A donor in a parabolic well and a perpendicular magnetic field

The confinement has ω_z = 1, and B = 1 lies along z. In effective atomic units and without spin, H = ½(p + A)² + ½z² − 1/r, with A = (−½y, ½x, 0). Enclose E, the lowest level with L_z = m = 0 and even parity under z → −z, in the 3D continuum.

Bounds, including intermediate ones, are rounded outwards (lower ones down, upper ones up). Gaps and percentages come from the printed numbers.

In this sector H = H₀ − 1/r with H₀ = ½p² + 0.125ρ² + ½z², where ρ² = x² + y². Its transverse frequency is 0.5. Its spectrum in the sector starts at E₀ = 0.5 + 0.5·1 = 1.

Dropping the harmonic terms leaves the Coulomb level n = 1, so E ≥ −1/2. By the diamagnetic inequality, 0.355(p + A)² − 1/r ≥ −0.5/0.71. The rest of H is at least 0.414, so E ≥ −0.291. Giving 0.36p² to the attraction puts its level n = 1 at −0.5/0.72. Then H₀ − 0.36p² starts at 1·√0.28 ≥ 0.529. Together, E ≥ −0.166. From above, the trial function e^(−λr) with nℓ = 1s has ⟨H⟩ = 0.5λ² − λ + 0.75/λ², and λ = 1.5 gives E ≤ −0.041.

To prove E ≥ ε, show that H − ε has no negative eigenvalue. For a share t of the kinetic energy, write H − ε = [t(p² + λ²)/2 − 1/r] + W. The bracket is diagonal in the Sturmians, which are Coulomb functions with the common exponent λ and ⟨1/r⟩ = 1. Its entries are tλn − 1, with n = radial nodes + ℓ + 1, so only the first few are negative. If W ≥ 0, then W ≥ WP(PWP)⁻¹PW for any projector P (Aronszajn), and with P on a few Sturmians that leaves a finite matrix. For one function φ, with w = ⟨s, Wφ⟩ on each Sturmian s, the determinant changes sign, so that one negative eigenvalue is lifted, if ⟨φ, Wφ⟩ + Σw²/(tλn − 1) < 0. Sturmians left out of a table have w = 0.

Take t = 0.503, λ = 1.8 and ε = −0.11. Then H₀ − 0.2515p² starts at 1·√0.497 ≥ 0.70498. That is at least ε + tλ²/2 = 0.70486, so W ≥ 0. For the single Sturmian φ with nℓ = 1s,
  Wφ = [0.8946/r − 1.51 + 0.125ρ² + ½z²]φ.
The table has each operator's element between s and φ at λ = 1. By scaling, w is their sum with the weights −1.51/1.8 ≈ −0.83889, 0.125/1.8³ ≈ 0.021433 and 0.5/1.8³ ≈ 0.085734, plus 0.8946 for s = φ.
s (nℓ) | overlap | ρ² | z² | w | tλn − 1 | w²/(tλn − 1)
1s | 1 | 2 | 1 | 0.1843 | −0.0946 | −0.3591
2s | −√2/2 | −3√2 | −3√2/2 | 0.3204 | 0.8108 | 0.1266
3s | 0 | 2√3 | √3 | 0.2227 | 1.7162 | 0.02890
3d | 0 | −√6 | √6 | 0.1575 | 1.7162 | 0.01445
4s | 0 | −1 | −1/2 | −0.06430 | 2.6216 | 0.0016
4d | 0 | 1 | −1 | −0.06430 | 2.6216 | 0.0016
The last column and ⟨φ, Wφ⟩ = 0.1843 add up to −0.0017 < 0. That lifts the bracket's only negative entry, so E ≥ −0.11.

Now P takes all Sturmians with n ≤ N. The upper bound is Rayleigh–Ritz's in the same shells, with its own λ, and both are checked in interval arithmetic.
N | functions | λ | t | lower | upper | gap/binding | seconds, given λ
1 | 1 | 1.8 | 0.503 | −0.1099 | −0.041 | 0.062 | 0.01
2 | 2 | 2.4 | 0.323 | −0.1076 | −0.080 | 0.025 | 0.02
3 | 4 | 1.9 | 0.4637 | −0.10470 | −0.1004 | 0.0039 | 0.02
5 | 9 | 1.9 | 0.4635 | −0.10440 | −0.10402 | 3.4e-4 | 0.02
7 | 16 | 3 | 0.2195 | −0.1042909 | −0.104274 | 1.5e-5 | 0.03
10 | 30 | 4 | 0.1296 | −0.1042857 | −0.1042846 | 1.0e-6 | 0.03
The binding energy obeys 1.1042846 ≤ E₀ − E ≤ 1.1042857, and relative gaps use its lower end. The earlier lower bounds fall short of the best upper one by 36% (free atom), 17% (diamagnetic inequality), 5.6% (shared kinetic energy) and 0.52% (one-function projection).

Perturbation theory from −1/2 adds 0.75 at first order, and −129/64 (ℓ = 0) and −0.46875 (ℓ = 2) at second order. Its total, −2.23, is below the best lower bound by 192% of the binding energy.

Keeping only the lowest angular momenta, at N = 7 and the same λ, with t searched afresh:
max ℓ | its weight in ψ at N = 10 (uncertified) | lower | upper
0 | 0.9924 | −0.1058 | −0.087
2 | 0.0075 | −0.104296 | −0.10392
4 | 9.4e-5 | −0.1042909 | −0.104268

The best Ritz function's moments (uncertified), with the first trial's in brackets, are ⟨1/r⟩ ≈ 1.37 (1.50), ⟨ρ²⟩ ≈ 0.951 (0.889) and ⟨z²⟩ ≈ 0.343 (0.444).

Other levels, bounded the same way:
sector | level | lower | upper | level − E ≥ | ≤
m = 0, odd in z | 1 | 1.3097 | 1.3098 | 1.4139 | 1.4141
m = −1, even in z | 1 | 0.3925 | 0.3927 | 0.4967 | 0.4970
m = −1, odd in z | 1 | 1.4964 | 1.4965 | 1.6006 | 1.6008

Varying a factor on the confining frequencies:
factor | E₀ | binding at least | at most
0.3 | 0.65 | 0.9510 | 0.9512
0.7 | 0.85 | 1.0511 | 1.0513
1 | 1 | 1.1042 | 1.1043
1.4 | 1.2 | 1.1592 | 1.1593